Bosons with pair hopping on the simple orthorhombic lattice at filling 1

Each site of the infinite simple orthorhombic lattice holds any number of bosons, n = b†b. A site has 2 a-axis bonds, 2 b-axis bonds and 2 c-axis bonds.
H = −Σ_a-axis K_ij − ¼ Σ_b-axis K_ij − ½ Σ_c-axis K_ij + Σ u_i, with K_ij = b_i†b_j + b_i†²b_j² + h.c. and u = 15n(n − 1).
Bound e, the lowest energy per site at mean density ⟨n⟩ = 1.

Bounds and percentage ranges are rounded outwards (lower ends down, upper ends up). Gaps and other percentages come from the printed numbers.

Anderson's bound writes H as a sum of overlapping cluster Hamiltonians h, each at least its lowest level. A chemical potential handles the density: replacing u by v = u − 2n shifts e by −2. Each h conserves N = Σ n, so small N can be diagonalized (levels at or near the minimum are rounded down, to certified floors). For the tail of large N, h is bounded by a sum of one-site floors, since K_ij ≤ κ_i + κ_j with κ = n².
An a-axis bond has h = −K₁₂ + (2/7)(v₁ + v₂). On |1, 1⟩, |2, 0⟩ (symmetrized) it is [−8/7, −2; −2, 38/7]. For N = 0…2 the lowest levels are 0, −1.571, −1.7037. For whole n the floor is (23/7)n² − (34/7)n ≥ 5n − 46/7 on each end, so h ≥ 5N − 92/7, which is at least 1.8571 from N = 3 on.
A b-axis bond has 1/4 times the h of an a-axis bond.
A c-axis bond has 1/2 times the h of an a-axis bond.
So e ≥ 2 − 1.7037 − 0.426 − 0.8519 ≥ −0.982.

Trial states bound e from above. The best Gutzwiller product of one-site states that was found has n = 1. On-site energy 0 and hopping 0 give e ≤ 0.000. Products of clusters of 2 sites, holding 1/2 of the a-axis bonds, give −0.071. Those of 4 sites, holding 3/4 of the a-axis bonds, give −0.107. A pair gas starts from n = 1 everywhere, with energy 0. Exciting a bond to (|2, 0⟩ + |0, 2⟩)/√2 costs Δ = 30, with matrix element τ = 2, 1/2 and 1 on a-axis, b-axis and c-axis bonds. Let ψ be the square root of a distribution that excites disjoint bonds with weight y² each, y = 0.065, 0.016 and 0.033. As ψ ≥ 0 and no off-diagonal element of H is positive, other hops can be dropped, and a bond that is excited with probability w adds at most w(Δ − 2τ/y). The monomer–dimer recursion gives w ≥ 0.004150, 0.0002504 and 0.001066. With 1, 1 and 1 bonds per site that adds at most −0.171, so e ≤ −0.171.

In the table, a cluster's bonds first have equal weights within a class, each with its share of its ends. Then each u, n and bond gets its own weight. The chemical potential is optimized for every entry. Sectors up to the listed N are certified one by one, on symmetric states, which hold the lowest level by Perron–Frobenius. A star is all the bonds at one site. An asterisk means that the tail's floor is reached, so a higher N could do better. Gaps from the reweighted bounds to −0.171 are relative to T = 0.336, the size of the retained hopping energy in the pair gas.
clusters | sites | N ≤ | states in the largest sector | e ≥ (equal) | e ≥ (reweighted) | gap | seconds
bonds | 2, 2, 2 | 24 | 13 | −0.982 | −0.982 | 241% | 0.3
4-rings | 4, 4, 4 | 8 | 45 | −0.588 | −0.506 | 100% | 0.3
stars | 7 | 26 | 150892 | −0.337 | −0.263* | 27% | 280

For the stars, leaving the weights of n or of u unoptimized gives −0.295 or −0.337. With all weights free, also making equivalent sites agree on every P(n) up to n = 4 gives −0.261. Thus −0.261 ≤ e ≤ −0.171, and the Gutzwiller bound is too high by 50% to 78% of T.

With the hopping scaled by s, using reweighted 4-rings (the Gutzwiller bound stays at 0):
s | e ≥
1/4 | −0.027
1/2 | −0.113
3/4 | −0.267
5/4 | −0.854
As e is concave in s, the true hopping energy at s = 1 is at least (−0.854 + 0.171)/0.25 = −2.732 and at most (−0.171 + 0.027)/0.75 = −0.192.